An angle-dependent inverse-square term in three dimensions

(a) In polar coordinates in three dimensions, let K = −∇² − 4/r + V(θ)/r² with V = 1 − 2 cos θ + cos²θ (ħ²/2m = 1). Decide whether K is bounded below, and if so enclose its lowest energy E₀.
(b) As in (a), with V = −2 cos θ + 2 cos²θ.
(c) As in (a), with V = −2 cos θ + 16 cos²θ.

Bounds are rounded outwards (lower ones down, upper ones up). Gaps and percentages come from the rounded numbers as printed.

(a) Let Λ be the lowest level of the angular operator H = L² + V. The radial problem has Λ/r², so by Hardy's inequality K is bounded below if Λ > −1/4, and not if Λ < −1/4. The ground state of H has no node, so work among functions of θ alone. The angular Laplacian is Δψ = ψ″ + ψ′ cot θ, with weight sin θ. With c = cos θ ∈ [−1, 1], V = c² − 2c + 1.

For real W(θ), integrating ‖ψ′ + Wψ‖² by parts gives H = A†A + U, with A = d/dθ + W and U = V + div W − W², where div W = W′ + W cot θ. As A†A ≥ 0, Λ ≥ inf U, and a number lies under U if the difference can be written with no negative term. With W = (bc + a) sin θ, U = b²c⁴ + 2abc³ + (a² − b² + 3b + 1)c² + (−2ab + 2a − 2)c − a² − b + 1, and inf U is largest near a = 0.723 and b = −0.324. For W = (7/10 − 3c/10) sin θ,
  div W = −9c²/10 + 7c/5 + 3/10 and W² = −9c⁴/100 + 21c³/50 − 2c²/5 − 21c/50 + 49/100
  U = 9c⁴/100 − 21c³/50 + c²/2 − 9c/50 + 81/100
  U − 71/90 = (c − 1/4)²[(1 − c)(57/200 − 9c/100) + 67/3392] + (9/4240)(c − 71/72)² ≥ 0
so Λ ≥ 71/90 > 0.7888.

Take ψ = 1 + 3c/4, so that ψ′ = −(3/4) sin θ. Averaging over the normalized measure, ⟨cⁿ⁺²⟩/⟨cⁿ⟩ = (n + 1)/(n + 3) and odd moments vanish, so ⟨c²⟩ = 1/3 and ⟨c⁴⟩ = 1/5. Then
  norm = ⟨9c²/16 + 3c/2 + 1⟩ = 3/16 + 1 = 19/16
  kinetic = ⟨−9c²/16 + 9/16⟩ = −3/16 + 9/16 = 3/8
  potential = ⟨9c⁴/16 + 3c³/8 − 23c²/16 − c/2 + 1⟩ = 9/80 − 23/48 + 1 = 19/30
and Λ ≤ (3/8 + 19/30)/(19/16) = 242/285 < 0.8492.

So K is bounded below. Its Friedrichs extension has E₀ = −16/(1 + 2√(Λ + 1/4))², which increases with Λ: E₀ ≥ −16/(1 + 2√(187/180))² > −1.7330 and E₀ ≤ −16/(1 + 2√(1253/1140))² < −1.6683.

So −1.7330 ≤ E₀ ≤ −1.6683, a gap of 3.9% of the binding energy. Numerically (uncertified) E₀ ≈ −1.67193. On the same scale the lower bound misses it by 3.7%, and the upper by 0.22%.

(b) With c = cos θ ∈ [−1, 1], V = 2c² − 2c.

With W = (bc + a) sin θ, U = b²c⁴ + 2abc³ + (a² − b² + 3b + 2)c² + (−2ab + 2a − 2)c − a² − b, and inf U is largest near a = 0.629 and b = −0.552. For W = (16/25 − 14c/25) sin θ,
  div W = −42c²/25 + 32c/25 + 14/25 and W² = −196c⁴/625 + 448c³/625 − 12c²/125 − 448c/625 + 256/625
  U = 196c⁴/625 − 448c³/625 + 52c²/125 − 2c/625 + 94/625
  U − 3/20 = (196/625)c²(c − 8/7)² + (4/625)(c − 1/4)² ≥ 0
so Λ ≥ 3/20 = 0.15.

Take ψ = 1 + 2c/3 − c²/12, so that ψ′ = (c/6 − 2/3) sin θ. Averaging over the normalized measure, ⟨cⁿ⁺²⟩/⟨cⁿ⟩ = (n + 1)/(n + 3) and odd moments vanish, so ⟨c²⟩ = 1/3, ⟨c⁴⟩ = 1/5 and ⟨c⁶⟩ = 1/7. Then
  norm = ⟨c⁴/144 − c³/9 + 5c²/18 + 4c/3 + 1⟩ = 1/720 + 5/54 + 1 = 2363/2160
  kinetic = ⟨−c⁴/36 + 2c³/9 − 5c²/12 − 2c/9 + 4/9⟩ = −1/180 − 5/36 + 4/9 = 3/10
  potential = ⟨c⁶/72 − 17c⁵/72 + 7c⁴/9 + 19c³/9 − 2c²/3 − 2c⟩ = 1/504 + 7/45 − 2/9 = −163/2520
and Λ ≤ (3/10 − 163/2520)/(2363/2160) = 3558/16541 < 0.216.

So K is bounded below. Its Friedrichs extension has E₀ = −16/(1 + 2√(Λ + 1/4))², which increases with Λ: E₀ ≥ −16/(1 + 2√(2/5))² > −3.120 and E₀ ≤ −16/(1 + 2√(30773/66164))² < −2.863.

So −3.120 ≤ E₀ ≤ −2.863, a gap of 8.9% of the binding energy. Numerically (uncertified) E₀ ≈ −2.8794. On the same scale the lower bound misses it by 8.4%, and the upper by 0.57%.

(c) With c = cos θ ∈ [−1, 1], V = 16c² − 2c.

With W = (bc + a) sin θ, U = b²c⁴ + 2abc³ + (a² − b² + 3b + 16)c² + (−2ab + 2a − 2)c − a² − b, and inf U is largest near a = 0.273 and b = −3.02. For W = (1/4 − 3c) sin θ,
  div W = −9c² + c/2 + 3 and W² = −9c⁴ + 3c³/2 + 143c²/16 − 3c/2 + 1/16
  U = 9c⁴ − 3c³/2 − 31c²/16 + 47/16
  U − 11/4 = 9c⁴ − 3c³/2 − 31c²/16 + 3/16 = 9(c² − c/12 − 1/8)² + (1/4)(c − 3/8)² + 3/256 ≥ 0
so Λ ≥ 11/4 = 2.75.

Take ψ = 1 − c², so that ψ′ = 2c sin θ. Averaging over the normalized measure, ⟨cⁿ⁺²⟩/⟨cⁿ⟩ = (n + 1)/(n + 3) and odd moments vanish, so ⟨c²⟩ = 1/3, ⟨c⁴⟩ = 1/5 and ⟨c⁶⟩ = 1/7. Then
  norm = ⟨c⁴ − 2c² + 1⟩ = 1/5 − 2/3 + 1 = 8/15
  kinetic = ⟨−4c⁴ + 4c²⟩ = −4/5 + 4/3 = 8/15
  potential = ⟨16c⁶ − 2c⁵ − 32c⁴ + 4c³ + 16c² − 2c⟩ = 16/7 − 32/5 + 16/3 = 128/105
and Λ ≤ (8/15 + 128/105)/(8/15) = 23/7 < 3.286.

So K is bounded below. Its Friedrichs extension has E₀ = −16/(1 + 2√(Λ + 1/4))², which increases with Λ: E₀ ≥ −16/(1 + 2√3)² > −0.803 and E₀ ≤ −16/(1 + 2√(99/28))² < −0.705.

So −0.803 ≤ E₀ ≤ −0.705, a gap of 13% of the binding energy. Numerically (uncertified) E₀ ≈ −0.7375. On the same scale the lower bound misses it by 8.9%, and the upper by 4.4%.